Testing 17 moments of four fermion modes

The c are fermion operators, and n = c†c. Does any state have these means?
  (a) ⟨n₂⟩ = 0.3, ⟨n₃⟩ = 0.35, ⟨n₄⟩ = 0.85, ⟨n₁n₂⟩ = 0.05, ⟨n₁n₃⟩ = 0.3, ⟨n₁n₄⟩ = 0.45, ⟨n₂n₃⟩ = 0.1, ⟨n₂n₄⟩ = 0.25, ⟨n₃n₄⟩ = 0.25, ⟨c†₂c₃⟩ = −0.25, ⟨c†₃c₄⟩ = 0.3, ⟨n₁c†₂c₃⟩ = 0, ⟨n₂c†₃c₄⟩ = 0.1, ⟨n₃c†₁c₂⟩ = −0.3, ⟨n₄c†₁c₂⟩ = −0.05, ⟨n₄c†₂c₃⟩ = −0.05, ⟨c†₁c†₄c₃c₂⟩ = −0.3
  (b) ⟨n₂⟩ = 0.25, ⟨n₃⟩ = 0.9, ⟨n₄⟩ = 0.8, ⟨n₁n₂⟩ = 0.15, ⟨n₁n₃⟩ = 0.4, ⟨n₁n₄⟩ = 0.4, ⟨n₂n₃⟩ = 0.05, ⟨n₂n₄⟩ = 0.05, ⟨n₃n₄⟩ = 0.45, ⟨c†₂c₃⟩ = 0.15, ⟨c†₃c₄⟩ = 0.05, ⟨n₁c†₂c₃⟩ = −0.4, ⟨n₂c†₃c₄⟩ = −0.15, ⟨n₃c†₁c₂⟩ = 0.1, ⟨n₄c†₁c₂⟩ = −0.3, ⟨n₄c†₂c₃⟩ = 0.25, ⟨c†₁c†₄c₃c₂⟩ = 0.3
  (c) ⟨n₂⟩ = 1, ⟨n₃⟩ = 0.9, ⟨n₄⟩ = 0.3, ⟨n₁n₂⟩ = 0.4, ⟨n₁n₃⟩ = 0.05, ⟨n₁n₄⟩ = 0.25, ⟨n₂n₃⟩ = 0.05, ⟨n₂n₄⟩ = 0.05, ⟨n₃n₄⟩ = 0.2, ⟨c†₂c₃⟩ = −0.5, ⟨c†₃c₄⟩ = 0, ⟨n₁c†₂c₃⟩ = −0.4, ⟨n₂c†₃c₄⟩ = −0.15, ⟨n₃c†₁c₂⟩ = −0.35, ⟨n₄c†₁c₂⟩ = 0.35, ⟨n₄c†₂c₃⟩ = −0.4, ⟨c†₁c†₄c₃c₂⟩ = 0.15
  (d) ⟨n₂⟩ = 0.44, ⟨n₃⟩ = 0.44, ⟨n₄⟩ = 0.88, ⟨n₁n₂⟩ = 0.04, ⟨n₁n₃⟩ = 0.04, ⟨n₁n₄⟩ = 0.16, ⟨n₂n₃⟩ = 0.04, ⟨n₂n₄⟩ = 0.36, ⟨n₃n₄⟩ = 0.36, ⟨c†₂c₃⟩ = 0.22, ⟨c†₃c₄⟩ = −0.04, ⟨n₁c†₂c₃⟩ = −0.04, ⟨n₂c†₃c₄⟩ = −0.12, ⟨n₃c†₁c₂⟩ = −0.04, ⟨n₄c†₁c₂⟩ = 0.24, ⟨n₄c†₂c₃⟩ = 0.36, ⟨c†₁c†₄c₃c₂⟩ = −0.08

(a) For A = x₁·c†₂c₄c₁ + x₂·c†₃c₄c₁ + x₃·c†₃c₄c₂ + x₄·n₄c₂ with real x, every state has ⟨A†A + AA†⟩ = xᵀMx ≥ 0 (the T2 condition). Here Mᵢⱼ is the real part of ⟨Oᵢ†Oⱼ + OⱼOᵢ†⟩, for the operators O in A. The given means are real, so the adjoint of each operator has the same mean:
  M₁₁ = ⟨n₂⟩ − ⟨n₁n₂⟩ + ⟨n₁n₄⟩ − ⟨n₂n₄⟩; M₁₂ = ⟨c†₂c₃⟩ − ⟨n₁c†₂c₃⟩ − ⟨n₄c†₂c₃⟩; M₁₃ = 0; M₁₄ = 0
  M₂₂ = ⟨n₃⟩ − ⟨n₁n₃⟩ + ⟨n₁n₄⟩ − ⟨n₃n₄⟩; M₂₃ = −⟨n₃c†₁c₂⟩ + ⟨n₄c†₁c₂⟩; M₂₄ = −⟨c†₁c†₄c₃c₂⟩
  M₃₃ = ⟨n₃⟩ − ⟨n₂n₃⟩ + ⟨n₂n₄⟩ − ⟨n₃n₄⟩; M₃₄ = ⟨c†₃c₄⟩ − ⟨n₂c†₃c₄⟩
  M₄₄ = ⟨n₄⟩
With the given numbers, M = [[0.45, −0.2, 0, 0], [−0.2, 0.25, 0.25, 0.3], [0, 0.25, 0.25, 0.2], [0, 0.3, 0.2, 0.85]]. No principal 2 × 2 minor is negative. Completing squares,
  20xᵀMx = (1/9)(9x₁ − 4x₂)² + (1/5)(5x₂ + 5x₃ + 4x₄)² + (1/345)(10x₂ + 69x₄)² − (428/207)x₂².

The squared forms are independent, so a negative coefficient makes xᵀMx negative for some x, and no state has these means. For example, A = c†₂c₄c₁ + 2c†₃c₄c₁ − c†₃c₄c₂ demands ⟨n₂⟩ + 5⟨n₃⟩ + 4⟨c†₂c₃⟩ − ⟨n₁n₂⟩ − 4⟨n₁n₃⟩ + 5⟨n₁n₄⟩ − ⟨n₂n₃⟩ − 5⟨n₃n₄⟩ − 4⟨n₁c†₂c₃⟩ + 4⟨n₃c†₁c₂⟩ − 4⟨n₄c†₁c₂⟩ − 4⟨n₄c†₂c₃⟩ ≥ 0, but 0.3 + 5·0.35 + 4·(−0.25) − 0.05 − 4·0.3 + 5·0.45 − 0.1 − 5·0.25 + 4·(−0.3) − 4·(−0.05) − 4·(−0.05) = −0.1.

(b) With the given numbers, M = [[0.45, 0.3, 0, 0], [0.3, 0.45, −0.4, −0.3], [0, −0.4, 0.45, 0.2], [0, −0.3, 0.2, 0.8]]. Completing squares,
  20xᵀMx = (3x₁ + 2x₂)² + (1/5)(5x₂ − 8x₃ − 6x₄)² + (4/55)(−7x₃ + 11x₄)² − (81/11)x₃².

No state has these means: A = c†₂c₄c₁ − c†₃c₄c₁ − c†₃c₄c₂ demands ⟨n₂⟩ + 2⟨n₃⟩ − 2⟨c†₂c₃⟩ − ⟨n₁n₂⟩ − ⟨n₁n₃⟩ + 2⟨n₁n₄⟩ − ⟨n₂n₃⟩ − 2⟨n₃n₄⟩ + 2⟨n₁c†₂c₃⟩ − 2⟨n₃c†₁c₂⟩ + 2⟨n₄c†₁c₂⟩ + 2⟨n₄c†₂c₃⟩ ≥ 0, but 0.25 + 2·0.9 − 2·0.15 − 0.15 − 0.4 + 2·0.4 − 0.05 − 2·0.45 + 2·(−0.4) − 2·0.1 + 2·(−0.3) + 2·0.25 = −0.05.

(c) With the given numbers, M = [[0.8, 0.3, 0, 0], [0.3, 0.9, 0.7, −0.15], [0, 0.7, 0.7, 0.15], [0, −0.15, 0.15, 0.3]]. Completing squares,
  20xᵀMx = (1/4)(8x₁ + 3x₂)² + (3/2)(−x₂ + x₃ + 2x₄)² + (1/50)(31x₂ + 25x₃)² − (497/100)x₂².

No state has these means: A = n₄c₂ + c†₃c₄c₁ − c†₃c₄c₂ demands 2⟨n₃⟩ + ⟨n₄⟩ − 2⟨c†₃c₄⟩ − ⟨n₁n₃⟩ + ⟨n₁n₄⟩ − ⟨n₂n₃⟩ + ⟨n₂n₄⟩ − 2⟨n₃n₄⟩ + 2⟨n₂c†₃c₄⟩ + 2⟨n₃c†₁c₂⟩ − 2⟨n₄c†₁c₂⟩ − 2⟨c†₁c†₄c₃c₂⟩ ≥ 0, but 2·0.9 + 0.3 − 0.05 + 0.25 − 0.05 + 0.05 − 2·0.2 + 2·(−0.15) + 2·(−0.35) − 2·0.35 − 2·0.15 = −0.1.

(d) With the given numbers, M = [[0.2, −0.1, 0, 0], [−0.1, 0.2, 0.28, 0.08], [0, 0.28, 0.4, 0.08], [0, 0.08, 0.08, 0.88]]. Completing squares,
  50xᵀMx = (5/2)(2x₁ − x₂)² + (1/5)(7x₂ + 10x₃ + 2x₄)² + (1/30)(x₂ + 36x₄)² − (7/3)x₂².

No state has these means: A = c†₂c₄c₁ + 2c†₃c₄c₁ − c†₃c₄c₂ demands ⟨n₂⟩ + 5⟨n₃⟩ + 4⟨c†₂c₃⟩ − ⟨n₁n₂⟩ − 4⟨n₁n₃⟩ + 5⟨n₁n₄⟩ − ⟨n₂n₃⟩ − 5⟨n₃n₄⟩ − 4⟨n₁c†₂c₃⟩ + 4⟨n₃c†₁c₂⟩ − 4⟨n₄c†₁c₂⟩ − 4⟨n₄c†₂c₃⟩ ≥ 0, but 0.44 + 5·0.44 + 4·0.22 − 0.04 − 4·0.04 + 5·0.16 − 0.04 − 5·0.36 − 4·(−0.04) + 4·(−0.04) − 4·0.24 − 4·0.36 = −0.12.